An exciton in a square quantum well in a magnetic field

An electron and a hole with m_h/m_e = 1 lie between hard walls at z = 0 and 0.75. With p their relative momentum in the plane and r their distance, H = ½(p + A)² − 0.25∂²/∂z_e² − 0.25∂²/∂z_h² − 1/r, and A = 2.5(−y, x), in effective atomic units. In the continuum, enclose E, the lowest level with L_z = 0 that is even about the midplane, measured from (8/9)π² + 2.5.

Bounds are rounded outwards (lower ones down, upper ones up), with the costs Δ rounded down, and θ and the lowest K up. Percentages come from the printed bounds, and the one after “at most” is rounded up.

With ρ the distance in the plane, 1/r ≤ 1/ρ, and dropping the diamagnetic term gives the two-dimensional level n = 1/2, E ≥ −2 − 2.5, the last term being B(L_z − 1)/2.

Subband n is sin(nπz/0.75). The next six pairs of electron and hole subbands of even parity, (2, 2), (1, 3), (3, 1), (3, 3), (2, 4) and (4, 2), cost 3, 4, 4, 8, 9 and 9 times (8/9)π² more than the lowest, or at least Δ = 26.3, 35, 35, 70.1, 78.9 and 78.9. Hydrogen's ground state and the diamagnetic inequality give ⟨1/r⟩ ≤ √(2⟨K⟩) for the whole kinetic energy K. The ratio of that bound to K's excess over the threshold falls as K grows. So in the higher subbands it is greatest at their lowest K, about 37.6, where it's √75.2/26.3 ≤ θ = 0.33. So 0.67Δ is left after the attraction. Let V(ρ) be the elements of 1/r from the lowest subband, with V₁ the diagonal one. Keeping that subband alone, the planar well of depth V₁ bounds E from above. Completing a square with each higher subband's remaining cost gives the deeper well W = V₁ + ΣV²/(0.67Δ), which bounds it from below. The table shows three of the V. Its W sums five, unrounded, and charges the rest of the variance to the sixth Δ.
ρ | 1/ρ | V₁ | V to (2, 2) | V to (1, 3) | V to (3, 1) | variance of 1/r | W | 0.86/ρ − 0.22 + 3.125ρ²
0.03 | 33.3 | 10.7 | 4.3 | −2.2 | −2.2 | 73 | 13.0 | 28.4
0.04 | 25.0 | 9.57 | 3.6 | −1.9 | −1.9 | 44 | 11.1 | 21.3
0.07 | 14.3 | 7.46 | 2.3 | −1.2 | −1.2 | 14 | 8.00 | 12.1
0.1 | 10.0 | 6.19 | 1.6 | −0.87 | −0.87 | 5.9 | 6.43 | 8.41
0.2 | 5.00 | 3.97 | 0.64 | −0.35 | −0.35 | 0.75 | 4.01 | 4.21
0.3 | 3.33 | 2.92 | 0.31 | −0.17 | −0.17 | 0.16 | 2.92 | 2.93
0.5 | 2.00 | 1.88 | 0.10 | −0.057 | −0.057 | 0.017 | 1.88 | 2.28
0.8 | 1.25 | 1.22 | 0.030 | −0.017 | −0.017 | 0.0015 | 1.22 | 2.86
1 | 1.00 | 0.983 | 0.016 | −0.0095 | −0.0095 | 4.5e-4 | 0.983 | 3.77
The last column is proved to exceed W, so E ≥ −2.5 + 0.22 − 0.86²/(2·0.5²) ≥ −3.76. The mean squared separation along z is 0.5625·(1/6 − 1/π²) ≈ 0.0368, so far out V₁ ≈ 1/ρ − 0.0184/ρ³.

Fine staircases put V₁'s level between −2.4614 and −2.4517, so E ≤ −2.4517. All the V² add up to the variance of 1/r in the lowest subband, so W's sum can stop after a few terms, with the remainder charged to the next Δ:
terms | next Δ | lower | gap/binding | seconds
0 | 26.3 | −2.5867 | 5.5% | 0.4
1 | 35 | −2.5628 | 4.5% | 0.4
2 | 35 | −2.5628 | 4.5% | 0.4
3 | 70.1 | −2.5348 | 3.4% | 0.4
5 | 78.9 | −2.5324 | 3.3% | 0.4
So one subband misses at most 3.3% of the binding energy, which is taken at the upper bound. The staircases' own error is 12% of the last gap.

The one-subband state has ⟨ρ⟩ ≈ 0.456 and ⟨V₁⟩ ≈ 2.69, and ⟨V²⟩/Δ is 0.56/26.3 ≈ 0.021 for (2, 2), 0.16/35 ≈ 0.0046 for (1, 3), 0.16/35 ≈ 0.0046 for (3, 1), 0.24/70.1 ≈ 0.0034 for (3, 3) and 0.058/78.9 ≈ 7.4e-4 for (2, 4) (uncertified).

Scaling the width, with each E measured from its own subband:
width | θ | lower | upper | gap/binding
0.225 | 0.097 | −3.1242 | −3.1126 | 0.37%
0.45 | 0.2 | −2.7988 | −2.7663 | 1.2%
0.6 | 0.27 | −2.6480 | −2.5946 | 2.1%
0.75 | 0.33 | −2.5324 | −2.4517 | 3.3%
0.9 | 0.41 | −2.450 | −2.329 | 5.2%